An off-centre donor in a flat parabolic wire and a perpendicular magnetic field

The confinement has ω_x = 4, and B = 1 lies along z. In effective atomic units and without spin, H = ½(p + A)² + 8(x − 2)² − 1/r, with A = (0, x). Enclose E, the lowest level, in the 2D continuum.

Bounds, including intermediate ones, are rounded outwards (lower ones down, upper ones up), and each ε up to which W ≥ 0 is proved is rounded down. Gaps and percentages come from the printed numbers.

Expanded, H = H₀ − 1/r with H₀ = ½p² + 8.5x² − 32x + x p_y + 32. Its normal modes have Ω⁴ − 17Ω² = 0, or Ω = 0 and 4.123. So its spectrum starts at E₀ ≈ 2.062.

By the diamagnetic inequality, 0.425(p + A)² − 1/r ≥ −2/0.85. The rest of H is at least 0.7782, so E ≥ −1.5748. Giving 0.23p² to the attraction puts its level n = 1/2 at −2/0.46. Then H₀ − 0.23p² has Ω⁴ − 9.18Ω² = 0, or Ω = 0 and 3.030; and a classical minimum of −736/409, so it's at least −0.2846. Together, E ≥ −4.6325. From above, the trial function e^(−λr) with n, m = 1/2, 0 has ⟨H⟩ = 0.5λ² − 2λ + 32 + 6.375/λ², and λ = 2.7 gives E ≤ 31.1195.

To prove E ≥ ε, show that H − ε has no negative eigenvalue. For a share t of the kinetic energy, write H − ε = [t(p² + λ²)/2 − 1/r] + W. The bracket is diagonal in the Sturmians, which are Coulomb functions with the common exponent λ and ⟨1/r⟩ = 1. Its entries are tλn − 1, with n = radial nodes + |m| + ½, so only the first few are negative. If W ≥ 0, then W ≥ WP(PWP)⁻¹PW for any projector P (Aronszajn), and with P on a few Sturmians that leaves a finite matrix. For one function φ, with w = ⟨s, Wφ⟩ on each Sturmian s, the determinant changes sign, so that one negative eigenvalue is lifted, if ⟨φ, Wφ⟩ + Σw²/(tλn − 1) < 0. Sturmians left out of a table have w = 0.

Take t = 0.17, λ = 5 and ε = −0.7. Then H₀ − 0.085p² has Ω⁴ − 14.11Ω² = 0, or Ω = 0 and 3.75633; and a classical minimum of −544/1311, so it's at least 1.4632. That is at least ε + tλ²/2 = 1.425, so W ≥ 0. For the single Sturmian φ with n, m = 1/2, 0,
  Wφ = [2.075/r + 20.2 + 8.5x² − 32x + x p_y]φ.
The table has each operator's element between s and φ at λ = 1. By scaling, w is their sum with the weights 20.2/5 = 4.04, 8.5/5³ = 0.068, −32/5² = −1.28 and 1/5 = 0.2, plus 2.075 for s = φ.
s (n, m) | overlap | x² | x | x p_y | w | tλn − 1 | w²/(tλn − 1)
1/2, 0 | 1/2 | 3/8 | 0 | 0 | 4.121 | −0.575 | −29.54
3/2, 0 | −1/2 | −9/8 | 0 | 0 | −2.097 | 0.275 | 15.99
3/2, 1 | 0 | 0 | 3√2/8 | 0 | −0.6788 | 0.275 | 1.676
3/2, −1 | 0 | 0 | 3√2/8 | 0 | −0.6788 | 0.275 | 1.676
5/2, 0 | 0 | 9/8 | 0 | 0 | 0.07650 | 1.125 | 0.0052
5/2, 1 | 0 | 0 | −√6/8 | 0 | 0.3919 | 1.125 | 0.1365
5/2, −1 | 0 | 0 | −√6/8 | 0 | 0.3919 | 1.125 | 0.1365
5/2, 2 | 0 | 5√6/16 | 0 | √6/8 | 0.1133 | 1.125 | 0.011
5/2, −2 | 0 | 5√6/16 | 0 | −√6/8 | −0.009186 | 1.125 | 7.5e-5
7/2, 0 | 0 | −3/8 | 0 | 0 | −0.02550 | 1.975 | 3.3e-4
7/2, 2 | 0 | −√30/16 | 0 | 0 | −0.02328 | 1.975 | 2.7e-4
7/2, −2 | 0 | −√30/16 | 0 | 0 | −0.02328 | 1.975 | 2.7e-4
The last column and ⟨φ, Wφ⟩ = 4.121 add up to −5.8 < 0. That lifts the bracket's only negative entry, so E ≥ −0.7.

Now P takes all Sturmians with n ≤ N. The upper bound is Rayleigh–Ritz's in the same shells, with its own λ, and both are checked in interval arithmetic.
N | functions | λ | t | lower | upper | gap/binding | seconds, given λ
1/2 | 1 | 5.5 | – | none found | 31.120 | – | 0.01
3/2 | 4 | 4.5 | 0.11 | 0.5 | 13 | 33 | 0.01
5/2 | 9 | 4 | 0.085 | 1.10 | 6.9 | 15 | 0.01
9/2 | 25 | 4 | 0.052 | 1.48 | 3.9 | 6.3 | 0.02
13/2 | 49 | 5 | 0.033 | 1.54 | 2.60 | 2.8 | 0.03
19/2 | 100 | 5 | 0.03 | 1.593 | 1.91 | 0.83 | 0.04
27/2 | 196 | 5 | 0.028 | 1.624 | 1.723 | 0.26 | 0.09
39/2 | 400 | 6 | 0.019 | 1.661 | 1.6844 | 0.061 | 0.3
51/2 | 676 | 6 | 0.0183 | 1.6746 | 1.6797 | 0.013 | 2
λ and t are only roughly tuned in each row, so a row can do worse than an earlier bound. With E₀ ≈ 2.06155, the binding energy obeys 0.3818 ≤ E₀ − E ≤ 0.3870, and relative gaps use its lower end. The earlier lower bounds fall short of the best upper one by 852% (diamagnetic inequality), 1650% (shared kinetic energy) and 623% (one-function projection).

Keeping only the lowest angular momenta, at N = 27/2 and the same λ, with t searched afresh:
max abs(m) | its weight in ψ at N = 51/2 (uncertified) | lower | upper
0 | 0.0261 | −0.2 | 31
1 | 0.0654 | 0.78 | 8.9
2 | 0.1087 | 1.13 | 4.5
3 | 0.1777 | 1.34 | 3.4
4 | 0.2313 | 1.45 | 2.65

At N = 27/2 and λ = 5, a small t leaves more Sturmians with tλn < 1, and a large t makes W ≥ 0 fail sooner:
t | 1/(tλ) | W ≥ 0 is proved up to ε = | lower
0.003 | 66.7 | 2.0149 | none found
0.007 | 28.6 | 1.9527 | none found
0.02 | 10.0 | 1.7499 | 1.28
0.028 | 7.14 | 1.6247 | 1.624
0.056 | 3.57 | 1.1839 | 1.183

The best Ritz function's moments (uncertified), with the first trial's in brackets, are ⟨1/r⟩ ≈ 0.436 (5.40), ⟨x²⟩ ≈ 4.08 (0.103), ⟨y²⟩ ≈ 2.32 (0.103), ⟨x⟩ ≈ 1.99 (0) and ⟨L_z⟩ ≈ −3.85 (0).

Varying B:
B | E₀ | binding at least | at most
0.35 | 2.008 | 0.377 | 0.392
0.7 | 2.030 | 0.377 | 0.395
1 | 2.062 | 0.3818 | 0.3870